Three proposed lower bounds for masses 3, 1 and ∞ and charges −1, −3/2 and 3/2

In the 3D continuum (ħ = 1), three particles with masses 3, 1 and ∞ and charges −1, −3/2 and 3/2 have
H = p₁²/6 + p₂²/2 + 3/(2r₁₂) − 3/(2r₁₃) − 9/(4r₂₃).
E is the bottom of the spectrum, with particle 3 fixed.
Test these claims.
(a) The state exp(−9r₁₃/2 − 9r₂₃/4) minimizes the rest of H, and any change to it costs energy, so adding its repulsion gives E ≥ −189/32 + (3/2)·11/6.
(b) In exp(−9r₁₃/2 − 9r₂₃/4), H has a mean of −3.15625 and a variance of 5.633. Free particles have energy 0, so by Temple's inequality E ≥ −3.15625 − 5.633/3.15625.
(c) The exact ground state has ⟨1/r₁₂⟩ ≥ 1/(⟨r₁₃⟩ + ⟨r₂₃⟩), and 1s orbitals have ⟨r⟩ = 1/3 and 2/3, so E ≥ −189/32 + (3/2)/(1/3 + 2/3).

Final and intermediate bounds are rounded outwards (lower ones down, upper ones up) unless marked otherwise, with their coefficients rounded in the safe direction and a claim's variance up. The gap comes from the printed bounds.

1. A trial state. Any state's mean energy bounds E from above. Put r₁₂ = x + y, r₁₃ = x + z, r₂₃ = y + z, with volume r₁₂r₁₃r₂₃ dx dy dz. For the weight exp(−αx − βy − γz), let Π = αβγ. In units of 1/Π³, the overlap (the integral of 1) is 2(α + β + γ)(αβ + αγ + βγ) − 4Π, and the integral of 1/r₁₂ is 2α²β² + (α + β + γ)Π. By parts, ψ = e^(−F) has ⟨p²⟩ = ⟨∇²F⟩/2. Take ψ = exp(r₁₂/2 − 4r₁₃ − 3r₂₃/2).
ψ² has (α, β, γ) = (7, 2, 11), Π = 154 and overlap 2·20·113 − 4·154 = 3904. 1/r₁₂ gives 2·14² + 3080 = 3472, 1/r₁₃ gives 2·77² + 3080 = 14938 and 1/r₂₃ gives 2·22² + 3080 = 4048.
Then p₁² gives −(1/2)·3472 + 4·14938 = 58016 and p₂² gives −(1/2)·3472 + (3/2)·4048 = 4336. The kinetic energy is (1/6)·58016 + (1/2)·4336 = 35512/3 and the net attraction is −(3/2)·3472 + (3/2)·14938 + (9/4)·4048 = 26307.
Multiplying the exponents by λ gives ⟨H⟩ ≤ 3.0322λ² − 6.7384λ. At λ ≈ 1.111, E ≤ −6.7384²/(4·3.0322) ≤ −3.743.

2. A bound that holds. Without 3/(2r₁₂) the ground state is exp(−9r₁₃/2 − 9r₂₃/4), at −27/8 − 81/32 = −189/32, and the next level is 243/128 higher. The bare ground state has ⟨r₁₂⟩ = 3/9 + 3/(9/2) − (3·(9/2)² + 7·(9/2)·(9/4) + 3·(9/4)²)/(2·(27/4)³) = 185/243, so by Cauchy–Schwarz 3/(2r₁₂) is at least (3/2)/(185/243) times its projector. That lifts this one state and leaves the next level where it is.
E ≥ −189/32 + min((3/2)/(185/243), 243/128) = −513/128 ≥ −4.008.

3. The claims.
(a) comes to −3.157 (rounded down), and is false: the trial state lies at least 0.586 below it. A small change costs only at second order, and lowers the repulsion at first order. First-order perturbation theory is an upper bound.
(b) comes to −4.940 (rounded up). That's true, as E ≥ −4.008, but the argument fails. Temple needs the rest of the spectrum to lie above 0, but a continuum already starts at −27/8.
(c) comes to −4.406 (rounded up). That's true, as E ≥ −4.008, but the argument fails. Those radii belong to the bare orbitals, and nothing here bounds the exact state's.

Result: −4.008 ≤ E ≤ −3.743. The gap is 7.1% of the trial state's total binding, 3.743.